Raising a lower bound one Pauli string at a time: 10 electrons in 10 orbitals of NiF₂

NiF₂, bent to 120°. It lies in the yz plane. We keep 10 electrons in 10 localized RHF/def2-SVP orbitals, and freeze the other 36. Filled in the mean field: 1 = dxz(Ni), 2 = p(F2), 3 = p(F3), 4 = px(F2), 5 = p′(F2). Empty: 6 = s(Ni), 7 = dyz(Ni), 8 = outer πx(Ni–F2), 9 = outer π(Ni–F2), 10 = outer σ(Ni–F2). Outer orbitals lie beyond the valence shells.

We keep only the states in which each of the orbital pairs (1, 7), (2, 10), (4, 8) and (5, 9) holds one up and one down electron. Orbital 3 stays full. Orbital 6 stays empty. Each electron is then a qubit, which is 0 in the first orbital of its pair and 1 in the second. Qubits 1, 2, 3 and 4 are the pairs' up electrons, and 5, 6, 7 and 8 their down electrons. Leaving out states can only raise the energy, so a lower bound for these qubits is not one for the whole active space. In Pauli strings, with rounded coefficients in millihartree and without its constant or any very small terms, H is defined as the average of this sum and its image under the exchange of qubits 1 ↔ 5, 2 ↔ 6, 3 ↔ 7 and 4 ↔ 8:
−64 Z1 + 202 X2 − 1464 Z2 + 202 X3 − 1407 Z3 + 206 X4 − 1388 Z4 − 2 Z1X2 + 5 Z1Z2 + 13 Z1X3 − 4 Z1Z3 + 8 Z1X4 − 2 Z1Z4 + 36 X1X5 + 38 Z1Z5 + 14 Z1X6 − 4 Z1Z6 + 15 Z1X7 − 5 Z1Z7 + 13 Z1X8 − 4 Z1Z8 + 215 X2X3 − 41 X2Z3 − 11 Y2Y3 − 33 Z2X3 + 6 Z2Z3 + 214 X2X4 − 39 X2Z4 − 13 Y2Y4 − 32 Z2X4 + 8 Z2Z4 + 155 X2X6 − 42 X2Z6 + 15 Z2Z6 + 262 X2X7 − 47 X2Z7 − 39 Z2X7 + 20 Z2Z7 + 255 X2X8 − 44 X2Z8 − 38 Z2X8 + 19 Z2Z8 + 231 X3X4 − 44 X3Z4 − 10 Y3Y4 − 45 Z3X4 + 8 Z3Z4 + 178 X3X7 − 64 X3Z7 + 18 Z3Z7 + 277 X3X8 − 49 X3Z8 − 51 Z3X8 + 24 Z3Z8 + 171 X4X8 − 61 X4Z8 + 18 Z4Z8

E₀ is the lowest eigenvalue of this H. Its energy is linear in the moments, the expectation values of Pauli strings. As H is real, we can take the state to be real, so that strings with an odd number of Y's have moment zero. We also average the state over the exchange, so that a string and its image have the same moment. Minimizing ⟨H⟩ over all values of the moments that meet a chosen set of necessary conditions is a semidefinite program, and gives a lower bound (the moment or sum-of-squares hierarchy, or bootstrap).

The conditions that we impose are:
- Box bounds: every moment is within ±1.
- The square O†O has ⟨O†O⟩ ≥ 0 for every real combination O of the operators in a chosen basis, so that their moment matrix ⟨A†B⟩ is positive semidefinite. The basis can hold 1 and any string on one or two qubits, times i if it has an odd number of Y's. Products follow from X² = Y² = Z² = 1, XY = iZ, YZ = iX and ZX = iY. A moment enters the program when it first appears in H or in a condition, so a larger basis can bring new unknowns. So we test a candidate on the known part of its matrix, leaving out the operators whose products with it are new moments.

This H is small enough to diagonalize, so we do that first. To make a trial state, we take the main kets of the exact lowest state, and optimize and round their amplitudes. This trial state, which we don't normalize, gives an upper bound. Its kets give the qubits in order, with Z = 1 on 0 and Z = −1 on 1.
ψ = 100|10000000⟩ − 100|00001000⟩ − 5|10100010⟩ + 5|00101010⟩ − 5|10010001⟩ + 5|00011001⟩ − 4|11000100⟩ + 4|01001100⟩ − 4|10010010⟩ + 4|00011010⟩ − 4|10100001⟩ + 4|00101001⟩ − 3|11100000⟩ − 3|11010000⟩ − 3|10110000⟩ + 3|01101000⟩ + 3|01011000⟩ + 3|00111000⟩ − 3|10100100⟩ − 3|10010100⟩ + 3|00101100⟩ + 3|00011100⟩ − 3|11000010⟩ + 3|01001010⟩ − 3|10000110⟩ + 3|00001110⟩ − 3|11000001⟩ + 3|01001001⟩ − 3|10000101⟩ + 3|00001101⟩ − 3|10000011⟩ + 3|00001011⟩
Its energy is U ≈ −4269.011, and its correlation energy, counted from its first ket, is 108. By the gap we mean U minus the lower bound, and by a gain or loss a rise or fall of the lower bound. We also use E₀ to judge our progress and decide when to stop.

We start with these operators in the basis:
Basis: 1, X1, iY1, Z1, X2, iY2, Z2, X3, iY3, Z3, X4, iY4, Z4, X5, iY5, Z5, X6, iY6, Z6, X7, iY7, Z7, X8, iY8, Z8
The bound is then −4293.75.

At each step we look for single operators or small groups that would rule out the current minimizer, and shortlist them, mainly by cheap estimates that use ψ. We try each candidate by solving again, and keep the one that raises the bound most per operator. Those that we show or work through are picked afterwards: the winner, and a sample that favours large gains and violations. Choices are made before rounding, and ties or very near ties are broken arbitrarily. Gains, losses and computed bounds follow from the rounded gaps, so a very small gain or loss shows as zero. Moments, matrix entries, weights and other diagnostics are each rounded from unrounded values, so they can disagree in the last digits, or show as zero when small. Numbers are computed in floating point unless they are called proved. Proved bounds are rounded outwards, and the windows between them come from the printed numbers, as do percentages. By the minimizer we mean the optimal moments, taken near their analytic centre if they aren't unique.

The dual solution is a certificate: it writes ⟨H⟩ as the bound plus nonnegative terms, such as weighted squares. A term's slack is its value in ψ, so the slacks add up to the gap and show where the bound, or ψ, falls short. In a tight certificate, an operator's square can therefore have a large weight only if the operator nearly annihilates ψ. A certificate's split into squares isn't unique, so squares that we quote in different places can come from different splits.

Step 1. The gap is 24.74. We try 29 candidates, and show 11.
(a) The minimizer has ⟨Y1Y5⟩ = 0.92 (−1.00 in ψ; coefficient 0 in ⟨H⟩), ⟨X1X5⟩ = −0.92 and ⟨Z1Z5⟩ = −0.68. For O = iX1Y5 + 0.9 Z1 + 0.9 Z5,
⟨O†O⟩ = 2.62 − 1.8⟨Y1Y5⟩ + 1.8⟨X1X5⟩ + 1.62⟨Z1Z5⟩ = 2.62 − 1.66 − 1.66 − 1.10 = −1.80, against 1.0 in ψ.
Adding iX1Y5 would bring in 6 new moments. It gains 9.96.
(b) The minimizer has ⟨Z1⟩ = 0.40 (0.00 in ψ). For O = Z1 + Z5 − Z1Z5 − 1,
⟨O†O⟩ = 4 + 4⟨Z1Z5⟩ − 8⟨Z1⟩ = 4.00 − 2.72 − 3.20 = −1.92, against 0 in ψ.
Adding Z1Z5 would bring in 6 new moments. It gains 15.50.
Gains from other candidates: Z1Z2 → 1.50; X1X5 → 15.41; X1Z5 → 15.41; iY1X5 → 9.96; iY1Z5 → 15.41; Z1X5 → 15.41; iZ1Y5 → 15.41; Z1Z6 → 1.38; Z2Z5 → 1.38.
We keep Z1Z5. To see why Z1Z5 and the constant go together, note that Z1Z5|10000000⟩ = −|10000000⟩. So this ket of ψ is annihilated by Z1Z5 + 1. Its square averages to 0 in ψ, against 1.0 for Z1Z5 alone. The new certificate has Z1Z5 in the square of Z1 + Z5 − Z1Z5 − 1, with weight 10.

If a square averages to −v at the minimizer, forcing it up to zero should raise the bound by about kv²/2, where k is its stiffness. A new operator often gains more than that, since it allows other squares too. One extra solve gives the stiffness of every square: 1/k = gᵀ(∇²Φ)⁻¹g, where g is the gradient of that average with respect to the independent moments, and Φ = −μ Σ log det is the interior-point solver's barrier, summed over the blocks and scalar inequalities, at the central path's point with μ = gap/200. These estimates can be a poor guide, so we leave them out of a step's table, or its set of worked examples, if that has an estimate far above the gap.

Step 2. The gap is 9.24. We try 30 candidates, and show 10.
Terms with most slack, taking at most one from each block: the square of X3 + X7 + 0.96 X4 + 1.08 + … with weight 108 has 4.3.
(a) The minimizer has ⟨Y1Y5⟩ = 1.00 (−1.00 in ψ; coefficient 0 in ⟨H⟩), ⟨X1X5⟩ = −1.00 and ⟨Z1Z5⟩ = −0.97. For O = X1X5 + Z1Z5 + 1,
⟨O†O⟩ = 3 − 2⟨Y1Y5⟩ + 2⟨X1X5⟩ + 2⟨Z1Z5⟩ = 3.00 − 2.00 − 2.00 − 1.94 = −2.94, against 1.0 in ψ.
Adding X1X5 would bring in 6 new moments, and give the enlarged matrix the lowest eigenvalue −1.0, whose eigenvector's square has stiffness 0.86, which suggests a gain of 0.43. It gains 0.00. The new minimizer satisfies this square mainly by moving ⟨Y1Y5⟩ from 1.00 to −1.
(b) For O = Z1 + Z5 + iX1Y5,
⟨O†O⟩ = 3 + 2⟨Z1Z5⟩ − 2⟨Y1Y5⟩ + 2⟨X1X5⟩ = 3.00 − 1.94 − 2.00 − 2.00 = −2.94, against 1.0 in ψ.
Adding iX1Y5 would bring in 6 new moments, and give eigenvalue −1.0 and stiffness 0.86, so we expect 0.43. It gains 1.84.
Gains from other candidates: iY1Z2 → 1.62; Z1Z2 → 1.54; X1X5 and Y1Y5 → 0.00; X1Z5 → 0.00; iY1Z6 → 1.55; iZ2Y5 → 1.55; iY5Z6 → 1.62; Z5Z6 → 1.54.
We keep iX1Y5. Note that iX1Y5|00001000⟩ = Z5|10000000⟩. These kets have amplitudes −100 and 100 in ψ, so they cancel in iX1Y5 + Z5. Its square averages to 0 in ψ, against 1.0 for iX1Y5 alone. The new certificate has iX1Y5 in the square of Z5 + iX1Y5 − 0.42 Z1Z5 − 0.35 + …, with weight 18, and its cross terms with iX1Y5 supply all of the coefficient 36 of ⟨X1X5⟩ in ⟨H⟩.

Step 3. The gap is 7.40. We try 29 candidates, and show 8.
The off-diagonal moments that lower the minimizer's energy most, relative to ψ, are ⟨X2X7⟩ = −0.066 (−0.049 in ψ; coefficient 262 in ⟨H⟩, counting every term with this moment), ⟨X2X8⟩ = −0.064 (−0.049 in ψ; coefficient 255 in ⟨H⟩), ⟨X3X7⟩ = −0.109 (−0.090 in ψ; coefficient 178 in ⟨H⟩) and ⟨X2X6⟩ = −0.089 (−0.071 in ψ; coefficient 155 in ⟨H⟩).
The minimizer has ⟨Z2Z3⟩ = 1.000 (0.980 in ψ), ⟨X2X3⟩ = −0.045 and ⟨Y2Y3⟩ = 0.071. For O = Z6 − Z7 + iX6Y7 − iY6X7,
⟨O†O⟩ = 4 − 4⟨Z2Z3⟩ − 4⟨Y2Y3⟩ − 4⟨X2X3⟩ = 4.000 − 4.000 − 0.284 + 0.180 = −0.104, against 0.005 in ψ.
Adding iX6Y7 and iY6X7 would bring in 14 new moments, and give eigenvalue −0.026 and stiffness 4000, so we expect 1.4. They gain 0.90, and separately they gain 0.17 and 0.17.
Other candidates:
add | lowest eigenvector of the enlarged matrix | eigenvalue −v | eigenvector's square in ψ | k | kv²/2 | gain
iY2Z6 | 0.8 iY2 + 0.5 X2 − 0.4 iY2Z6 + 0.1 X6 + … | −0.011 | 0.0020 | 33000 | 2.0 | 0.88
iY3Z7 | 0.8 iY3 + 0.5 X3 − 0.4 iY3Z7 + 0.1 X7 + … | −0.014 | 0.0025 | 24000 | 2.4 | 1.18
Z3Z7 | 0.5 Z3 + 0.5 Z7 − 0.5 Z3Z7 − 0.5 + … | −0.033 | 0.010 | 4400 | 2.4 | 0.70
iY3Z8 | 0.8 iY3 + 0.5 X3 − 0.3 iY3Z8 + 0.1 X8 + … | −0.011 | 0.0024 | 34000 | 2.1 | 1.06
X4Z6, iY4Z6 | 0.5 iY4 − 0.5 iY4Z6 + 0.5 X4 − 0.5 X4Z6 + … | −0.035 | 0.0003 | 3300 | 2.0 | 0.95
Z4Z7 | 0.5 Z4 + 0.5 Z7 − 0.5 Z4Z7 − 0.5 | −0.033 | 0.0063 | 4200 | 2.3 | 0.74
iY4Z8 | 0.8 iY4 + 0.5 X4 − 0.4 iY4Z8 + 0.1 X8 + … | −0.014 | 0.0023 | 26000 | 2.5 | 1.13
We keep iY3Z7. The new certificate has iY3Z7 in the square of X7 + 0.96 iY7 + 0.18 iY3 − 0.13 iY3Z7 + …, with weight 602.

Step 4. The gap is 6.22. We try 29 candidates, and show 8.
Terms with most slack: the square of X7 + 0.83 iY7 + 0.65 X8 + 0.65 X4 + … with weight 261 has 3.6.
The minimizer has ⟨Z3Z8⟩ = 0.9462 (0.980 in ψ), ⟨Z3⟩ = 0.9840, ⟨Z4⟩ = 0.9837, ⟨X3X8⟩ = −0.071 and ⟨Y3Y8⟩ = 0.094. For O = iY3 − 0.52 iY3Z8 + 0.5 X3 + 0.1 X8,
⟨O†O⟩ = 1.5304 − 1.04⟨Z4⟩ − ⟨Z3⟩ + 0.52⟨Z3Z8⟩ − 0.104⟨Y3Y8⟩ + 0.1⟨X3X8⟩ = 1.53040 − 1.02305 − 0.98400 + 0.49202 − 0.00978 − 0.00710 = −0.00151, against 0.011 in ψ.
Adding iY3Z8 would bring in 7 new moments, and give eigenvalue −0.011 and stiffness 17000, so we expect 1.0. It gains 0.76.
Gains from other candidates: iY2Z8 → 0.66; iZ2Y8 → 0.65; Z2Z8 → 0.44; iZ3Y8 → 0.68; iY4Z7 → 0.69; iY4Z8 → 0.74; iZ4Y8 → 0.74.
We keep iY3Z8. The new certificate has iY3Z8 in the square of X8 + 0.96 iY8 + 0.24 iY3 − 0.1 iY3Z8 + …, with weight 581.

Step 5. The gap is 5.46. We try 30 candidates, and show 10.
Off the diagonal, the energy is lowered most by ⟨X2X7⟩ = −0.065 (−0.049 in ψ; coefficient 262 in ⟨H⟩), ⟨X2X8⟩ = −0.063 (−0.049 in ψ; coefficient 255 in ⟨H⟩), ⟨X2X6⟩ = −0.088 (−0.071 in ψ; coefficient 155 in ⟨H⟩) and ⟨X4X8⟩ = −0.104 (−0.090 in ψ; coefficient 171 in ⟨H⟩).
add | eigenvector | −v | in ψ | k | kv²/2 | gain
iY2Z6 | 0.8 iY2 + 0.5 X2 − 0.3 iY2Z6 + 0.1 X6 + … | −0.0090 | 0.0018 | 13000 | 0.53 | 0.40
Z2X6, iZ2Y6 | 0.5 iY6 − 0.5 iZ2Y6 + 0.5 X6 − 0.5 Z2X6 + … | −0.031 | 0.0003 | 1500 | 0.72 | 0.43
Z2Z8 | 0.5 Z2 + 0.5 Z8 − 0.5 Z2Z8 − 0.5 | −0.023 | 0.0035 | 1100 | 0.29 | 0.14
Z3X7 | 0.6 iY7 + 0.5 X3 + 0.5 Z3X7 + 0.4 iY3Z7 + … | −0.0010 | 0.0010 | 17000 | 0.01 | 0.01
Z4Z6 | 0.5 Z4 + 0.5 Z6 − 0.5 Z4Z6 − 0.5 | −0.023 | 0.0035 | 1100 | 0.29 | 0.14
X4Z8 | 0.8 X4 + 0.5 iY4 − 0.3 X4Z8 − 0.1 iY8 + … | −0.011 | 0.0027 | 24000 | 1.5 | 0.55
iY4X8 | 0.6 Z8 + 0.6 Z4 − 0.2 Z3 + 0.1 iY4X8 + … | −0.018 | 0.011 | 3300 | 0.53 | 0.46
iY4Z8 | 0.8 iY4 + 0.4 X4 − 0.4 iY4Z8 + 0.1 X8 + … | −0.013 | 0.0022 | 19000 | 1.6 | 0.65
iZ4Y8 | 0.8 iY8 + 0.5 X8 − 0.4 iZ4Y8 + 0.1 X4 + … | −0.013 | 0.0022 | 21000 | 1.8 | 0.63
Z4Z8 | 0.5 Z4 + 0.5 Z8 − 0.5 Z4Z8 − 0.5 + … | −0.029 | 0.010 | 3300 | 1.4 | 0.38
We keep iY4Z8. The new certificate has iY4Z8 in the square of X8 + 0.96 iY8 + 0.16 X4 − 0.09 iY4Z8 + …, with weight 610.

Step 6. The gap is 4.81. We try 30 candidates, and show 6.
add | eigenvector | −v | in ψ | k | kv²/2 | gain
iY3Z6 | 0.7 iY3 + 0.6 X3 − 0.4 iY3Z6 + 0.2 iY3Z7 + … | −0.0090 | 0.0036 | 10000 | 0.41 | 0.41
iZ2Y7 | 0.8 iY7 + 0.5 X7 − 0.3 iZ2Y7 + 0.1 X2 + … | −0.0072 | 0.0020 | 20000 | 0.52 | 0.41
Z2Z7 | 0.5 Z2 + 0.5 Z7 − 0.5 Z2Z7 − 0.5 + … | −0.022 | 0.0035 | 2200 | 0.53 | 0.23
X3Z6 | 0.8 X3 + 0.5 iY3 − 0.3 X3Z6 − 0.09 iY6 + … | −0.0060 | 0.0024 | 22000 | 0.40 | 0.30
iZ3Y6 | 0.8 iY6 + 0.5 X6 − 0.3 iZ3Y6 + 0.1 X3 + … | −0.0070 | 0.0025 | 21000 | 0.51 | 0.33
Z4X6, iZ4Y6 | 0.5 iY6 − 0.5 iZ4Y6 + 0.5 X6 − 0.5 Z4X6 + … | −0.027 | 0.0002 | 1700 | 0.62 | 0.32
We keep iY3Z6.

Step 7. The gap is 4.40. We try 30 candidates, and show 12.
The minimizer has ⟨Z2Z8⟩ = 0.9512 (0.980 in ψ), ⟨Z2⟩ = 0.9869, ⟨Z4⟩ = 0.9849, ⟨X2X8⟩ = −0.062 and ⟨Y2Y8⟩ = 0.083. For O = iY4 − 0.54 iY4Z6 + 0.47 X4 + 0.07 X6,
⟨O†O⟩ = 1.5174 − 1.08⟨Z2⟩ − 0.94⟨Z4⟩ + 0.5076⟨Z2Z8⟩ − 0.0756⟨Y2Y8⟩ + 0.0658⟨X2X8⟩ = 1.51740 − 1.06585 − 0.92581 + 0.48283 − 0.00627 − 0.00408 = −0.00178, against 0.010 in ψ.
Adding iY4Z6 would bring in 7 new moments, and give eigenvalue −0.011 and stiffness 2100, so we expect 0.13. It gains 0.35.
Gains from other candidates: iY2Z6 → 0.30; iZ2Y6 → 0.28; Z2Z6 → 0.15; iY2Z8 → 0.33; iZ2Y8 → 0.32; iZ3Y6 → 0.07; X4Z6 and iY4Z6 → 0.37; Z4X6 → 0.26; Z4X6 and iZ4Y6 → 0.34; Z4Z6 → 0.22; Z6Z7 → 0.04.
We keep iY4Z6.

With 7 operators added, the bound is −4273.06 and the gap is 4.05. We stop here, because little is left to gain in this way.

A cheaper search takes the candidate with the highest score per operator at each step, without trying the others. Let −v be the lowest eigenvalue that the candidate's block would have at the minimizer, and s the average in ψ of that eigenvector's square. From the same start, each score picks up to 7 operators, and stops sooner if it finds no candidate that fits. These are its picks, and the gap after each:
By the violation v: iX1Y5 → 14.78; Z1Z5 → 7.40; Z3Z7 → 6.70; Z3Z8 → 6.14; Z4Z8 → 5.76; Z3Z6 → 5.46; Z4Z6 → 5.25.
By the relative violation v/(v + s): Z1Z5 → 9.24; Z1Z2 → 7.70; iY1Z4 → 7.52; Z3Z6 → 6.88; X3X6 → 6.75; Z2Z5 → 6.66; iX3Y6 → 6.52.
By their product v²/(v + s): iX1Y5 → 14.78; Z1Z5 → 7.40; Z3Z8 → 6.66; Z3Z7 → 6.14; Z4Z8 → 5.76; Z3Z6 → 5.46; Z4Z6 → 5.25.
By the estimate kv²/2, capped at gap × v/(v + s): Z1Z5 → 9.24; Z1Z2 → 7.70; Z4Z8 → 7.01; iZ3Y7 → 6.19; iZ3Y8 → 5.65; X4X8 → 5.40; iX1Y5 → 4.98.
The search above left 4.05 after 7 operators.

The sum-of-squares certificate for the conditions that we chose, rounded to rational numbers and verified in exact arithmetic, proves E₀ ≥ −4273.07. These are some of its main squares:
weight | operator | slack
678 | X6 + 0.97 iY6 + 0.11 X2 + 0.12 + … | 1.30
614 | X8 + 0.97 iY8 + 0.15 X7 + 0.13 X4 + … | 1.01
560 | X7 + 0.98 iY7 + 0.13 X3 + 0.12 iY3 + … | 0.96
121 | iY3 + 0.86 X3 − 0.22 iY4 + 0.16 Z5 + … | 0.19
56 | iY4 + 0.9 X4 + 0.39 X2 + 0.35 iY2 + … | 0.15
24 | Z5 + 0.74 iX1Y5 − 0.58 Z1Z5 − 0.45 + … | 0.02
Note that X6|10000000⟩ = −iY6|10000000⟩. So this ket of ψ is annihilated by X6 + iY6. Its square averages to 0.020 in ψ, against 1.0 for X6 alone.
Note that X8|10000000⟩ = −iY8|10000000⟩. So this ket of ψ is annihilated by X8 + iY8. Its square averages to 0.027 in ψ, against 1.0 for X8 alone.
Note that X7|10000000⟩ = −iY7|10000000⟩. So this ket of ψ is annihilated by X7 + iY7. Its square averages to 0.027 in ψ, against 1.0 for X7 alone.

With the trial state, we have proved −4273.07 ≤ E₀ ≤ −4269.01, a window of 4.06, or 3.8% of ψ's correlation energy. Our earlier diagonalization gave E₀ ≈ −4272.29, so the lower bound is off by 0.78 and the upper by 3.28.